# A lower bound from sets of anticommuting Pauli strings: 4 electrons in 5 orbitals of BeO at 1.80 Å

BeO, with its nuclei 1.80 Å apart along z. We keep 4 electrons in 5 atom-centred combinations of RHF/cc-pVTZ orbitals, and freeze the other 8. They are 1 = px(O), 2 = s(Be), 3 = p(O→Be), 4 = px(Be), 5 = py(Be). Only the Coulomb integrals (pp|qq) and the larger exchange integrals (pq|pq) are kept, and the mean field of the others is included in h.

H = Σ h_pq E_pq + ½ Σ (pq|rs) (E_pq E_rs − δ_qr E_ps), where E_pq = a†_p↑ a_q↑ + a†_p↓ a_q↓. It is defined by these rounded integrals, in units of 10 millihartree, with h_pq = h_qp and (pq|rs) = (qp|rs) = (rs|pq). Any others are zero.
h11 = −210, h22 = −124, h33 = −220, h44 = −101, h55 = −108, h14 = −6, h23 = −16
(11|11) = 77, (11|22) = 29, (11|33) = 72, (11|44) = 25, (11|55) = 28, (22|22) = 38, (22|33) = 32, (22|44) = 36, (22|55) = 35, (33|33) = 85, (33|44) = 26, (33|55) = 30, (44|44) = 37, (44|55) = 32, (55|55) = 36
(13|13) = 5, (24|24) = 8, (25|25) = 7

Proved bounds are rounded outwards, and the gaps between them come from the printed numbers. Means, estimates and other approximate numbers below are rounded one at a time, so a list of them can miss its exact total in the last digit, and one that shows as zero may just be small. The bounds and gains that are used to compare choices come from unrounded coefficients, so a proof with rounded ones can differ from them. Choices that are combined are tuned again together, so their gains do not simply add.

The aim is to bound the lowest energy E with two up and two down electrons from below, mainly by using which terms of H anticommute.

## Pauli strings

Give each spin orbital a qubit, and write a string as its 5 up qubits, a dot and its 5 down qubits. The Jordan–Wigner mapping turns an occupation into (1 − Z)/2, and a hop a†_p a_q + a†_q a_p into (XZ…ZX + YZ…ZY)/2, running from p to q. With fixed numbers of up and down electrons, exchanging X and Y in a half that has an even number of each, as all of ours do, leaves a string's mean unchanged, and so does exchanging the two halves, in a ground state that is even or odd under reversing all spins. So we may add up the coefficients of such equivalent strings, and later use whichever of them is convenient. Then E is the mean, in that ground state, of
−359.75 + 20 ZIIII·IIIII − 19.5 IZIII·IIIII + 20 IIZII·IIIII − 32.5 IIIZI·IIIII − 31.5 IIIIZ·IIIII + 14.5 ZZIII·IIIII + 33.5 ZIZII·IIIII + 12.5 ZIIZI·IIIII + 14 ZIIIZ·IIIII + 19.25 ZIIII·ZIIII + 14.5 ZIIII·IZIII + 36 ZIIII·IIZII + 12.5 ZIIII·IIIZI + 14 ZIIII·IIIIZ + 16 IZZII·IIIII + 14 IZIZI·IIIII + 14 IZIIZ·IIIII + 9.5 IZIII·IZIII + 16 IZIII·IIZII + 18 IZIII·IIIZI + 17.5 IZIII·IIIIZ + 13 IIZZI·IIIII + 15 IIZIZ·IIIII + 21.25 IIZII·IIZII + 13 IIZII·IIIZI + 15 IIZII·IIIIZ + 16 IIIZZ·IIIII + 9.25 IIIZI·IIIZI + 16 IIIZI·IIIIZ + 9 IIIIZ·IIIIZ − 12 XZZXI·IIIII − 32 IXXII·IIIII + 5 XZXII·XZXII + 8 IXZXI·IXZXI + 7 IXZZX·IXZZX

Each string P has P² = 1, so 1 ± P = (1 ± P)²/2 is a square. Bounding every string by itself gives E ≥ −359.75 − 590.75 = −950.5.

## A trial state

H is small enough to diagonalize numerically, so we use the ground state and its energy to choose a short trial state, allowing up to nine configurations and 36 determinants in all. For an upper bound, mix these configurations, where |2↑↓00⟩ means a†_1↑ a†_1↓ a†_2↑ a†_3↓ acting on the vacuum, and so on:
φ1 = |2↑↓00⟩ − |2↓↑00⟩
φ2 = |22000⟩
φ3 = |20200⟩
φ4 = |↑↑↓↓0⟩ − |↑↓↑↓0⟩ − |↓↑↓↑0⟩ + |↓↓↑↑0⟩
φ5 = |↑02↓0⟩ − |↓02↑0⟩
φ6 = |↑20↓0⟩ − |↓20↑0⟩
φ7 = |00220⟩
φ8 = |0↑↓20⟩ − |0↓↑20⟩
φ9 = |20020⟩
The determinant |2↑↓00⟩ has the energy −2·210 − 124 − 220 + 77 + 2·29 + 2·72 + 32 − 5 = −458. By the Slater–Condon rules, the lower triangle of ⟨φi|H + 458|φj⟩ is
φ1: 0
φ2: −32, 21
φ3: −32, 0, 38
φ4: −24, 0, 0, 66
φ5: 0, 0, −12, −64, 16
φ6: 0, −12, 0, −64, 0, 168
φ7: 0, 0, 0, 0, −12, 0, 42
φ8: 0, 0, 0, −24, 0, 0, −32, 194
φ9: 0, 8, 0, 0, 0, 0, 5, 0, 50
Take ψ = 20 φ1 + 15 φ2 + 12 φ3 + 8 φ4 + 10 φ5 + 3 φ6 + 2 φ7 + φ8 − 2 φ9. Then ⟨ψ|H + 458|ψ⟩ = −42929 and ⟨ψ|ψ⟩ = 1653, so E ≤ −458 − 42929/1653 ≤ −483.97.

## Using the numbers of electrons

A term c P wastes |c| + c ⟨P⟩, which we work out, like the later slacks and sums of squares, from unrounded means. In ψ, the strings with only Z waste about 439.4, because they can't all take their best signs at once, and the others waste 27.1. But the numbers of electrons are fixed, so
M↑ = −1 + ZIIII·IIIII + IZIII·IIIII + IIZII·IIIII + IIIZI·IIIII + IIIIZ·IIIII
is zero. So we can add ½ (M B + B M) for any B, which is the product M B without the pairs of strings that anticommute. Each string in B adds its coefficient to all its products with a single Z, so it can reduce several of them at once. We can also subtract a product (1 ± P)(1 ± P′) of commuting strings, which is a square, and wastes little if one factor nearly vanishes in ψ. We let B have a constant, each single Z and each hop with a nonzero (pq|rr), and allow every product in which P and P′ are single Z, or are ZZ that share a Z. We expect good multiples to cancel the strings whose signs are wrong for ψ, and to leave large ones with the right sign, as the next step will need those. To find the multiples, we don't use ψ, but look ahead, and tune them for a high bound together with sets of anticommuting strings of any size, with a small penalty on the products. We keep those multiples throughout, though others may suit single strings or pairs better. With multiples that were tuned numerically, together with anticommuting sets, adding
M↑ (1.5 − 5.25 ZIIII·IIIII − 6.5 IZIII·IIIII − 5.75 IIZII·IIIII − 7.25 IIIZI·IIIII − 7.5 IIIIZ·IIIII − 9.75 IIIII·ZIIII − 9.5 IIIII·IZIII − 11 IIIII·IIZII − 8.25 IIIII·IIIZI − 7.75 IIIII·IIIIZ)
and subtracting
9.75(1 + ZIIII·IIIII)(1 + IIZII·IIIII) + 4(1 + ZIIII·IIIII)(1 + IIIII·ZIIII) + 5.75(1 + ZIIII·IIIII)(1 + IIIII·IIZII) + 5.5(1 + ZIIII·IIIII)(1 − IIIII·IIIZI) + 3.5(1 + ZIIII·IIIII)(1 − IIIII·IIIIZ) + 0.25(1 − IZIII·IIIII)(1 − IIIZI·IIIII) + 0.25(1 − IZIII·IIIII)(1 − IIIII·IIIZI) + 0.25(1 − IZIII·IIIII)(1 − IIIII·IIIIZ) + 6.25(1 + IIZII·IIIII)(1 + IIIII·IIZII) + 6.25(1 + IIZII·IIIII)(1 − IIIII·IIIZI) + 3.75(1 + IIZII·IIIII)(1 − IIIII·IIIIZ) + 1.25(1 − IIIZI·IIIII)(1 − IIIIZ·IIIII) + (1 − IIIZI·IIIII)(1 − IIIII·IIIZI) + 1.25(1 − IIIIZ·IIIII)(1 − IIIII·IIIIZ) + 2.75(1 + ZZIII·IIIII)(1 + ZIZII·IIIII) + 0.5(1 + ZIZII·IIIII)(1 + ZIIIZ·IIIII) + 5.5(1 + ZIZII·IIIII)(1 + ZIIII·ZIIII) + 4(1 + ZIZII·IIIII)(1 + ZIIII·IIZII)
leaves the constant −455.25 and these strings.

| string | coefficient | mean in ψ |
| --- | --- | --- |
| ZIIII·IIIII | 4 | −0.71 |
| IZIII·IIIII | −1.25 | 0.07 |
| IIZII·IIIII | 0.25 | −0.06 |
| IIIIZ·IIIII | −3.5 | 1.00 |
| ZIIIZ·IIIII | 0.75 | −0.71 |
| ZIIII·IZIII | −4.75 | 0.05 |
| IZZII·IIIII | 1 | −1.00 |
| IZIII·IIZII | −4.5 | 0.28 |
| IIZIZ·IIIII | 1.25 | −0.06 |
| XZZXI·IIIII | −12 | 0.63 |
| IXXII·IIIII | −32 | 0.91 |
| XZXII·XZXII | 5 | 0.00 |
| IXZXI·IXZXI | 8 | −0.04 |
| IXZZX·IXZZX | 7 | 0.00 |

The products waste about 17.7. Now the strings with only Z waste about 11.7 and the others 27.1, and bounding each by itself gives E ≥ −455.25 − 85.25 = −540.5.

## Pairs of anticommuting strings

Two strings anticommute when the number of places at which they have different letters, neither of them I, is odd. If all the strings in A = Σ c P anticommute with each other, their cross terms cancel and A² = Σ c². So for any r ≥ √(Σ c²), r + A ≥ (r + A)²/2r ≥ 0, and the whole set costs r in place of Σ |c|. We take r to be that root, rounded up. A small term x that joins a large term z then adds only about x²/2z. So we expect a string whose mean is small to do best with a partner that is large and already has the right sign. A large string can be divided among several sets, and it is best divided in proportion to the sizes of its partners.

Searching numerically through the 32 inequivalent pairs for the best bound, and then dropping any that add little, gives these.

| set | r | slack in ψ |
| --- | --- | --- |
| 4 ZIIII·IIIII − 5.3 XZZXI·IIIII | 6.65 | 0.49 |
| −1.25 IZIII·IIIII − 1.7 IXXII·IIIII | 2.12 | 0.49 |
| −4.5 IZIII·IIZII − 6.1 IXXII·IIIII | 7.59 | 0.77 |
| 1.25 IIZIZ·IIIII − 1.7 IXXII·IIIII | 2.12 | 0.50 |
| −4.75 ZIIII·IZIII − 6.5 IIIII·IXXII | 8.06 | 1.93 |
| −6.7 XZZXI·IIIII + 5 XZXII·XZXII | 8.37 | 4.12 |
| −10.9 IXXII·IIIII + 8 IXZXI·IXZXI | 13.53 | 3.35 |
| −3.5 IIIIZ·IIIII + 2.6 IXZZX·IXZZX | 4.37 | 0.87 |
| IZZII·IIIII + 0.7 IXZZX·IYZZY | 1.23 | 0.23 |
| −5.1 IXXII·IIIII + 3.7 IXZZX·IYZZY | 6.31 | 1.68 |

That leaves, outside any set,
0.25 IIZII·IIIII + 0.75 ZIIIZ·IIIII
whose sizes add up to 1, with a slack of about 0.46 in ψ.
Hence E ≥ −455.25 − 6.65 − 2.12 − 7.59 − 2.12 − 8.06 − 8.37 − 13.53 − 4.37 − 1.23 − 6.31 − 1 = −516.6.

## Larger sets

The same square shows that the means of anticommuting strings obey the uncertainty relation Σ ⟨P⟩² ≤ 1. The bound above, with its best shares, would be reached if each string had the mean −c/r of its set, or ±1 outside any set. A larger set can help only if those means break the relation. Repeat the numerical search, with sets of any size. Its result includes six larger sets. The table has the three with the largest r, and for comparison four random sets, cut to their three largest strings. The last column is what each would add alone to the pairs' bound (computed, not proved).

| source | strings | means that reach the bound | their sum of squares | the same sum in ψ | gain |
| --- | --- | --- | --- | --- | --- |
| the search | ZIIII·IZIII, IIIII·IXXII, IXZXI·IXZXI, IYZZY·IXZZX | 0.59, 0.81, −0.59, −0.59 | 1.70 | 0.83 | 3.9 |
| the search | IZIII·IIZII, IXXII·IIIII, IXZXI·IXZXI, IXZZX·IYZZY | 0.59, 0.81, −0.59, −0.59 | 1.70 | 0.91 | 3.8 |
| the search | ZIIII·IIIII, XZZXI·IIIII, XZXII·XZXII | −0.60, 0.80, −0.60 | 1.36 | 0.90 | 1.4 |
| random | ZIIII·IZIII, XZZXI·IIIII, XZXII·XZXII | 0.59, 0.80, −0.60 | 1.35 | 0.40 | 1.4 |
| random | ZIIII·IZIII, IXZXI·IXZXI, IXZZX·IYZZY | 0.59, −0.59, −0.59 | 1.05 | 0.00 | 0.0 |
| random | IIZIZ·IIIII, IXXII·IIIII, IXZZX·IXZZX | −0.59, 0.81, −0.59 | 1.35 | 0.83 | 0.6 |
| random | IXXII·IIIII, IXZXI·IXZXI, IXZZX·IYZZY | 0.81, −0.59, −0.59 | 1.35 | 0.82 | 2.0 |

In full, that search gives these sets.

| set | r | slack in ψ |
| --- | --- | --- |
| 4 ZIIII·IIIII − 10.1 XZZXI·IIIII + 3.4 XZXII·XZXII | 11.39 | 2.18 |
| 0.75 ZIIIZ·IIIII − 1.9 XZZXI·IIIII + 0.6 XZXII·XZXII | 2.13 | 0.40 |
| 1.25 IIZIZ·IIIII − 3.1 IXXII·IIIII + XZXII·XZXII | 3.49 | 0.60 |
| −1.25 IZIII·IIIII − 3.4 IXXII·IIIII + IXZXI·IXZXI + 0.8 IXZZX·IYZZY | 3.85 | 0.65 |
| −4.5 IZIII·IIZII − 12.4 IXXII·IIIII + 3.4 IXZXI·IXZXI + 3 IXZZX·IYZZY | 13.95 | 1.29 |
| −4.75 ZIIII·IZIII − 13.1 IIIII·IXXII + 3.6 IXZXI·IXZXI + 3.2 IYZZY·IXZZX | 14.75 | 2.50 |

That leaves, outside any set,
0.25 IIZII·IIIII − 3.5 IIIIZ·IIIII + IZZII·IIIII
whose sizes add up to 4.75, with a slack of about 0.24 in ψ.
Hence E ≥ −455.25 − 11.39 − 2.13 − 3.49 − 3.85 − 13.95 − 14.75 − 4.75 = −509.56.

## Result

So −509.56 ≤ E ≤ −483.97 is proved for this Hamiltonian. The window is 25.59 wide (about 256 millihartree). Diagonalizing in floating point gives E ≈ −484.58, which isn't part of the proof.